Weighted Anderson clusters for the spin-½ Heisenberg diamond chain

Each cell n ∈ ℤ has spins aₙ, bₙ and cₙ of length ½ (ħ = 1), and

H = Σₙ [aₙ·bₙ + aₙ·cₙ + bₙ·aₙ₊₁ + cₙ·aₙ₊₁ + 0.25 bₙ·cₙ].

Bound the ground-state energy per cell, e, by sharing each coupling among its copies in a finite cluster, equally and then optimally.

Gaps come from the printed, rounded bounds.

If the translates of K add up to H, then e is at least K's lowest level. All bounds are verified and rounded outwards. On the consecutive sites a₁, b₁, c₁, a₂ (written a₁…a₂), equal shares give

K = a₁·b₁ + a₁·c₁ + b₁·a₂ + c₁·a₂ + (1/4) b₁·c₁.

For total spin 0, with a₁ + b₁ of length 0 or 1, the matrix is [[−3/2, −7√3/16], [−7√3/16, −5/8]]. The sectors of K begin at −1.9375 for total spin 0 (2 multiplets), −0.9375 for 1 (3) and 1.0625 for 2 (1). So e ≥ −1.9375.

On b₁…b₃, equal shares give

K = (1/2) (a₂·b₂ + a₃·b₃ + b₁·a₂ + b₂·a₃ + c₁·a₂ + c₂·a₃) + a₂·c₂ + (1/8) (b₁·c₁ + b₂·c₂).

The sectors of K begin at −1.457 for total spin ½ (14 multiplets), −1.5103 for 3/2 (14), −0.639 for 5/2 (6) and 1.0625 for 7/2 (1). So e ≥ −1.511.

The lowest multiplet has ⟨a₂·b₂⟩ = −0.29 and ⟨a₃·b₃⟩ = −0.46; ⟨b₁·a₂⟩ = −0.30 and ⟨b₂·a₃⟩ = −0.44; ⟨c₁·a₂⟩ = −0.296 and ⟨c₂·a₃⟩ = −0.303; ⟨b₁·c₁⟩ = 0.250 and ⟨b₂·c₂⟩ = 0.228. To first order, moving part of a positive coupling to a copy with a higher mean raises the level. Optimizing and rounding gives

K = 0.95 a₂·b₂ + 0.05 a₃·b₃ + a₂·c₂ + 0.93 b₁·a₂ + 0.07 b₂·a₃ + 0.92 c₁·a₂ + 0.08 c₂·a₃ + 0.44 b₁·c₁ − 0.19 b₂·c₂.

The sectors of K begin at −1.434 for total spin ½, −1.435 for 3/2, −1.317 for 5/2 and 1.0625 for 7/2. So e ≥ −1.435.

Matrix-product states of bond dimension χ give e ≤ −1.280 (χ = 2), −1.3912 (χ = 4) and −1.3915 (χ = 8 to 48). For 13 of the 29 clusters tried, picked by their results, the table has the lower bound with equal shares, that level's total spin, and the bound with optimized shares. A gap is the distance to −1.3915 as a fraction of |e| ≈ 1.3915.

cluster | spins | states | equal shares | total spin | gap | optimized | gap | time
a₁…a₂ | 4 | 16 | −1.9375 | 0 | 39% | −1.9375 | 39% | 0.01 s
b₁…c₂ | 5 | 32 | −1.4375 | 3/2 | 3.3% | −1.4375 | 3.3% | 0.01 s
a₁…c₂ | 6 | 64 | −1.5625 | 0 | 12% | −1.4375 | 3.3% | 0.03 s
b₁…b₃ | 7 | 128 | −1.511 | 3/2 | 8.6% | −1.435 | 3.1% | 0.05 s
b₁…c₃ | 8 | 256 | −1.416 | 2 | 1.8% | −1.414 | 1.6% | 0.09 s
a₁…c₃ | 9 | 512 | −1.496 | 3/2 | 7.5% | −1.414 | 1.6% | 0.2 s
b₁…b₄ | 10 | 1024 | −1.460 | 2 | 4.9% | −1.412 | 1.5% | 0.4 s
a₁…b₄ | 11 | 2048 | −1.507 | 3/2 | 8.3% | −1.412 | 1.5% | 0.9 s
b₁…c₄ | 11 | 2048 | −1.408 | 5/2 | 1.2% | −1.405 | 0.97% | 0.6 s
c₁…a₅ | 11 | 2048 | −1.507 | 3/2 | 8.3% | −1.412 | 1.5% | 0.8 s
a₁…c₄ | 12 | 4096 | −1.466 | 2 | 5.4% | −1.404 | 0.90% | 2 s
c₁…c₅ | 13 | 8192 | −1.439 | 5/2 | 3.4% | −1.404 | 0.90% | 9 s
b₁…c₅ | 14 | 16384 | −1.404 | 3 | 0.90% | −1.4004 (unconverged) | 0.64% | 13 s

So −1.4004 ≤ e ≤ −1.3915. The lower bound comes from the row b₁…c₅, by a separate certificate that is not printed. The cluster a₁…b₄, which cuts b₀·a₁, c₀·a₁ on the left and a₄·c₄, b₄·a₅, b₄·c₄ on the right, leaves an optimized gap of 0.0205, which is 1.5 times the 0.0135 of b₁…c₄, which cuts a₁·b₁, a₁·c₁ on the left and b₄·a₅, c₄·a₅ on the right. On b₁…c₄ optimizing gains 0.003. With the rest kept equal, reweighting aₙ·bₙ, aₙ·cₙ, bₙ·aₙ₊₁ and cₙ·aₙ₊₁ alone recovers over 99.9% of the unrounded gain; bₙ·cₙ alone, under 0.1%.

On c₁…c₅, the rounded shares below, listed from left to right, prove e ≥ −1.409. This cluster's −1.404 in the table above uses the shares before rounding. At the optimum, some state of the lowest level gives all copies of a term one mean. The means are uncertified.

term | copies' means at equal shares | new shares | common mean at the optimum | trial state
aₙ·bₙ | −0.36, −0.31, −0.31, −0.36 | 0.02, 0.3, 0.48, 0.2 | −0.364 | −0.364
aₙ·cₙ | −0.41, −0.34, −0.35, −0.36 | 0.02, 0.3, 0.48, 0.2 | −0.365 | −0.364
bₙ·aₙ₊₁ | −0.44, −0.44, −0.42 | 0.26, 0.49, 0.25 | −0.369 | −0.364
cₙ·aₙ₊₁ | −0.45, −0.34, −0.34, −0.33 | 0.01, 0.26, 0.48, 0.25 | −0.367 | −0.364
bₙ·cₙ | 0.25, 0.25, 0.25, 0.25 | 0.13, 0.36, −0.34, 0.1 | 0.250 | 0.250

Periodic rings have the uncertified energies per cell −1.4000 for 3 cells (inside [−1.4004, −1.3915]), −1.3936 for 4 (inside) and −1.3921 for 5 (inside).

With coupling J on bₙ·cₙ, the cluster b₁…b₃ has these rounded best shares. The upper bounds use χ ≤ 16.

J | equal-share bound | shares of aₙ·bₙ | bₙ·aₙ₊₁ | cₙ·aₙ₊₁ | bₙ·cₙ | e ≥ | e ≤
0.125 | −1.541 | 1, 0 | 1, 0 | 1, 0 | 0.5, −0.375 | −1.46875 | −1.422
0.375 | −1.492 | 1, 0 | 1, 0 | 1, 0 | 0.5, −0.125 | −1.40625 | −1.360
0.5 | −1.526 | 1, 0 | 1, 0 | 1, 0 | 0.5, 0 | −1.375 | −1.329
0.75 | −1.597 | 1, 0 | 1, 0 | 1, 0 | 0.5, 0.25 | −1.3125 | −1.266